Casimir bounds for Mn₄ as a triangle with a dangling site

All 4 sites are Mn³⁺ (s = 2). H = Σ J Sᵢ·Sⱼ over 4 bonds (model values, cm⁻¹):
J = 10 on 3–4
J = 4 on 1–2, 1–3, 2–3
Bound E₀, the lowest of its 625 energies, by splitting H into solvable pieces.

Bounds are rounded outwards (lower ones down, upper ones up). Gaps, the slack and its shares come from the printed numbers.

If H is a sum of pieces, E₀ is at least the sum of their lowest eigenvalues. S(A) sums the spins on the sites A, so S(A)² = Σ s(s+1) + 2Σ Sᵢ·Sⱼ. Two such spins of sizes a and b, coupled to c (written a ⊗ b → c), have S(A)·S(B) = [c(c+1) − a(a+1) − b(b+1)]/2. Images are under (1 2).

Minimizing each bond, E₀ ≥ −3×4×2×(2 + 1) − 10×2×(2 + 1) = −132. That would need S₃·S(1,2,4) = −3×6 = −18, below its minimum −14.

A star is a site with some of its neighbours. A linear program shares the couplings among stars:
  4 S₃·S(1,4) ≥ −4×2×(4 + 1) = −40; likewise S₃·S(2,4)
  4 S₁·S₂ ≥ −4×2×(2 + 1) = −24
  2 S₃·S₄ ≥ −2×2×(2 + 1) = −12
Pairs in several pieces get their full J: 2×4 + 2 = 10 on 3–4 (and pairs equivalent by symmetry). So E₀ ≥ −2×40 − 24 − 12 = −116. No weights do better: ⟨Sᵢ·Sⱼ⟩ = −6 on 1–2, 3–4; −4 on 1–3, 2–3 obeys all such inequalities at this energy. But it makes S(1,2,3)² = 18 + 2×(−6 − 2×4) = −10, below its minimum 0.

Adding triangles:
  2 S(1,2,3)² ≥ 0
  10 S₃·S₄ ≥ −10×2×(2 + 1) = −60
Subtract the squares' s(s+1) terms, 6×6 = 36. So E₀ ≥ −60 − 36 = −96.

S(A)², S(B)² and S(A)·S(B) commute, so mixed pieces are solvable too, bonded or not:
  4 S₃·S(1,2,4) + S(1,2,4)² is least at 2 ⊗ 4 → 2: 4×(−10) + 20 = −20
  −2 S₄·S(1,2) + S(1,2)² is least at 2 ⊗ 2 → 4: −2×4 + 6 = −2
  6 S₃·S₄ ≥ −6×2×(2 + 1) = −36
Pairs in several pieces get their full J: 2×2 = 4 on 1–2; 2 − 2 = 0 on 1–4; 6 + 4 = 10 on 3–4. Subtract the squares' s(s+1) terms, 5×6 = 30. So E₀ ≥ −20 − 2 − 36 − 30 = −88.

Any state's mean energy bounds E₀ from above. A collinear state with 3 down frustrates 1–2 and gives −40 − 2×16 + 16 = −56. In a coupled state Sᵢ acts as gᵢS(A) (projection theorem), with g = 1 at first. Joining A to B adds the energy K times the product S(A)·S(B), where K = Σ J gᵢgⱼ over the bonds between them:
  S₁ with S₂, 2 ⊗ 2 → 0: product (0 − 6 − 6)/2 = −6, K = 4, energy −24.
  S₃ with S₄, 2 ⊗ 2 → 0: product (0 − 6 − 6)/2 = −6, K = 10, energy −60.
So E₀ ≤ −24 − 60 = −84, with S = 0.

method | certified E₀ | relative gap to −85.219
4 bonds | ≥ −132.000 | 55%
+ 6 stars | ≥ −116.000 | 36%
+ 1 triangle | ≥ −96.000 | 13%
3 pieces as above | ≥ −88.000 | 3.3%
SDP, ⟨O†O⟩ ≥ 0 for O linear in the spins (4 moments, <0.1 s) | ≥ −96.001 | 13%
SDP, O quadratic (17 moments, <0.1 s) | ≥ −85.389 | 0.20%
collinear | ≤ −56.000 | 34%
coupled | ≤ −84.000 | 1.4%
diagonalization (blocks ≤ 17, <0.1 s) | −85.220 to −85.219 | 0

Uncertified ⟨Sᵢ·Sⱼ⟩, averaged over images, in the ground state (coupled state in brackets): −5.00 (−6.00) on 1–2, −1.06 (0.00) on 1–3, −5.68 (−6.00) on 3–4. The last split's slack, −85.219 + 88 = 2.781, divides among its pieces by how far their means in that state (from unrounded correlations) exceed their minima:
piece | mean | minimum | share with images
6 S₃·S₄ | −34.05 | −36 | 70%
4 S₃·S(1,2,4) + S(1,2,4)² | −19.58 | −20 | 15%
−2 S₄·S(1,2) + S(1,2)² | −1.58 | −2 | 15%

Diagonalization finds S = 1 for the ground state, not the coupled state's 0. It puts other total spins, led by 0, above −84.001, so at least 1.218 cm⁻¹ higher.